A three-state model of the dipole moment μ_z of isodiazene, bounded by hand

Isodiazene, H₂NN, is planar (yz), with N–N′ in that order along the twofold axis z. It has N–H = 1.06 Å, N–N′ = 1.21 Å and ∠HNN′ = 125°. Take the Coulomb Hamiltonian Ĥ of 8 electrons (8 more are frozen) in 8 orbitals: 1b₂² 5a₁² 1b₁² 2b₂² of Hartree–Fock (RHF) in cc-pVDZ, and the span of their 4 most occupied MP2 natural virtuals. A is the dipole moment μ_z, Σqz over all charges q, about the centre of nuclear charge (in D).

Keep only the RHF determinant Φ and the normalized parts 1b₁² → 2b₁² of ĤΦ and 1b₁ → 2b₁ of AΦ. In that order, rounding defines a finite model. With rows separated by semicolons, the energy above Φ's, in 0.01 Eh, is
H = [0, 15, 0; 15, 104, −16; 0, −16, 59],
and A = −3.421 + 0.1B, with
B = [0, 0, 34; 0, −53, 34; 34, 34, −27].
Enclose ⟨B⟩ in the lowest eigenvector ψ of H, whose eigenvalue is E₀. Bounds are rounded outwards.

The bounds on s² and 2sΔ, and the second proof's energy U, are rounded up before they are used. Widths and the percentage come from the printed numbers.

Without its first row and column, H has Gershgorin discs that start at 104 − 16 = 88 and 59 − 16 = 43. By interlacing, its second eigenvalue is at least β = 43. The discs of B give −95 ≤ B ≤ 41. A trial vector with mean energy U and variance σ² is within an angle of ψ whose sine s obeys s² ≤ σ²/(σ² + (β − U)²). If B has mean b and variance Δ² in it, splitting ψ along and across it gives b − 2sΔ − s²(b + 95) ≤ ⟨B⟩ ≤ b + 2sΔ + s²(41 − b).

Φ itself has U = b = 0, σ² = 15² = 225 and Δ² = 34² = 1156. So s² ≤ 225/(225 + 43²) ≈ 0.109, 2sΔ ≤ 22.5, and ⟨B⟩ lies in [−33, 27].

First-order perturbation theory gives (1, −15/104, 0/59), and 20 times that rounds to v = (20, −3, 0). Then v·v = 409, Hv = (−45, −12, 48) and Bv = (0, 159, 578), so U = −864/409 ≈ −2.11247, σ² = 4473/409 − U² ≈ 6.4739, b = −477/409 ≈ −1.166 and Δ² = 359365/409 − b² ≈ 877.3. So s² ≤ 6.4739/(6.4739 + 45.112²) ≈ 0.00318, 2sΔ ≤ 3.35, and ⟨B⟩ lies in [−4.9, 2.4].

Correcting each entry but the first by its residual over H_ii − U gives (20, −3 + 18.3/106.1, −48/61.1), and 5 times that rounds to v = (100, −14, −4). Then v·v = 10212, Hv = (−210, 108, −12) and Bv = (−136, 606, 3032), so U = −22464/10212 ≈ −2.199765, σ² = 55908/10212 − U² ≈ 0.63577, b = −34212/10212 ≈ −3.350 and Δ² = 9578756/10212 − b² ≈ 926.8. So s² ≤ 0.63577/(0.63577 + 45.2²) ≈ 0.000312, 2sΔ ≤ 1.08, and ⟨B⟩ lies in [−4.5, −2.2].

Correcting each entry but the first by its residual over H_ii − U gives (100, −14 − 77.2/106.2, −4 + 20.8/61.2), and 5 times that rounds to v = (500, −74, −18). Then v·v = 255800, Hv = (−1110, 92, 122) and Bv = (−612, 3310, 14970), so U = −564004/255800 ≈ −2.2048632, σ² = 1255448/255800 − U² ≈ 0.046506, b = −820400/255800 ≈ −3.207 and Δ² = 235431544/255800 − b² ≈ 910.1. So s² ≤ 0.046506/(0.046506 + 45.205²) ≈ 2.28×10⁻⁵, 2sΔ ≤ 0.289, and ⟨B⟩ lies in [−3.50, −2.91].

A second proof needs no gap. If H + λB − L is positive, its mean in ψ gives λ⟨B⟩ ≥ L − E₀ ≥ L − U, with U = −2.20486 from the last v. Each L is just under the lowest eigenvalue of H + λB, found numerically, at the best of 12 round λ of each sign. For λ = 0.005 and L = −2.22249 that matrix is [2.22249, 15, 0.17; 15, 105.95749, −15.83; 0.17, −15.83, 61.08749]. Eliminating from the last row up, exactly but shown rounded, leaves [2.222017, 15.044053; 15.044053, 101.855359], and finally 2.222017 − 15.044053²/101.855359 ≈ 8×10⁻⁶. All pivots are positive, so ⟨B⟩ ≥ (−2.22249 + 2.20486)/0.005 = −3.526.

For λ = −0.005 and L = −2.18911 that matrix is [2.18911, 15, −0.17; 15, 106.45411, −16.17; −0.17, −16.17, 61.32411]. Eliminating from the last row up, exactly but shown rounded, leaves [2.188639, 14.955174; 14.955174, 102.190389], and finally 2.188639 − 14.955174²/102.190389 ≈ 6×10⁻⁶. All pivots are positive, so ⟨B⟩ ≤ (−2.18911 + 2.20486)/(−0.005) = −3.15.

The second proof's interval is 1.6 times narrower than the first proof's best. Together they put ⟨B⟩ in [−3.5, −3.15], and this model's ⟨A⟩ in [−3.771, −3.736] D. Diagonalization (uncertified) gives E₀ = −2.20539, a second eigenvalue of 54.3 against β = 43, and ⟨B⟩ = −3.338, of whose size the width is 10%. With all ¹A₁ states of these orbitals, ⟨A⟩ would be −3.62; the bounds cover neither the truncation nor the rounding.